Three-photon Rabi model: can a converged truncation be trusted?

A doublet (σz = ±1, σ₊ = σ₋† = |↑⟩⟨↓|) couples to an untruncated oscillator a. In units of a's quantum,
H = a†a + 0.5σz + 0.08(a³ + a†³)(σ₊ + σ₋).
Among the states that H connects to |0,↓⟩ (no quanta), the lowest level seems to settle when a few are kept. Is that plateau the sector's ground energy?

Bounds are rounded outwards (lower ones down, upper ones up).

a³σ₊ annihilates |0,↓⟩, and a†³σ₊ and a†³σ₋ alternately generate |0,↓⟩, |3,↑⟩, |6,↓⟩, |9,↑⟩, |12,↓⟩, …. In this chain d(n) = ⟨n|H|n⟩ and β(n) = ⟨n−1|H|n⟩², counting sites from 0.
|6j,↓⟩: d(2j) = 6j − 0.5, β(2j) = 0.0064(6j)(6j−1)(6j−2).
|6j+3,↑⟩: d(2j+1) = (6j+3) + 0.5 = 6j + 3.5, β(2j+1) = 0.0064(6j+3)(6j+2)(6j+1).
Thus d = −0.5, 3.5, 5.5, 9.5, 11.5, 15.5, 17.5, 21.5, … and β = 0, 0.0384, 0.768, 3.2256, 8.448, 17.472, 31.3344, 51.072, ….

Cut after sites 1, 2, 3, 4, 6 and 8, the chain gives the upper bounds −0.50957706, −0.50989154, −0.50990998, −0.50991146, −0.50991164 and −0.50991165.

Further along, a flat wave of alternating sign has about this energy:
n | (d(n) + d(n+1))/2 | β(n+1) | β(n+2) | mean d minus both √β
2 | 7.5 | 3.2256 | 8.448 | 2.80
4 | 13.5 | 17.472 | 31.3344 | 3.72
10 | 31.5 | 209.5104 | 274.176 | 0.467
20 | 61.5 | 1524.9024 | 1757.184 | −19.5
40 | 121.5 | 11620.6464 | 12499.2 | −98.1
100 | 301.5 | 176277.1584 | 181582.848 | −544
200 | 601.5 | 1396266.2784 | 1417244.928 | −1771

Far out, d grows as 6j and √β as √1.3824·j^(3/2). Put the amplitudes 1, −1, … on the 2 sites from n = 2j, which have one link between them. The energy is (Σd − 2Σ√β)/2:
j | Σd | Σ√β ≥ | energy ≤
5 | 63 | 14.47 | 17.1
25 | 303 | 149.91 | 1.6
50 | 603 | 419.85 | −118.3
100 | 1203 | 1181.63 | −580.1
500 | 6003 | 13158.48 | −10156.9
Its leading term is (0 − 2·√1.3824/2)j^(3/2) ≈ −1.18j^(3/2), which tends to −∞. So H has no lower bound in this sector, and −0.50991165 is not a ground-state energy.

Longer cuts give −0.50991165 after site 12, −4.45 after site 20 and −66 after site 40.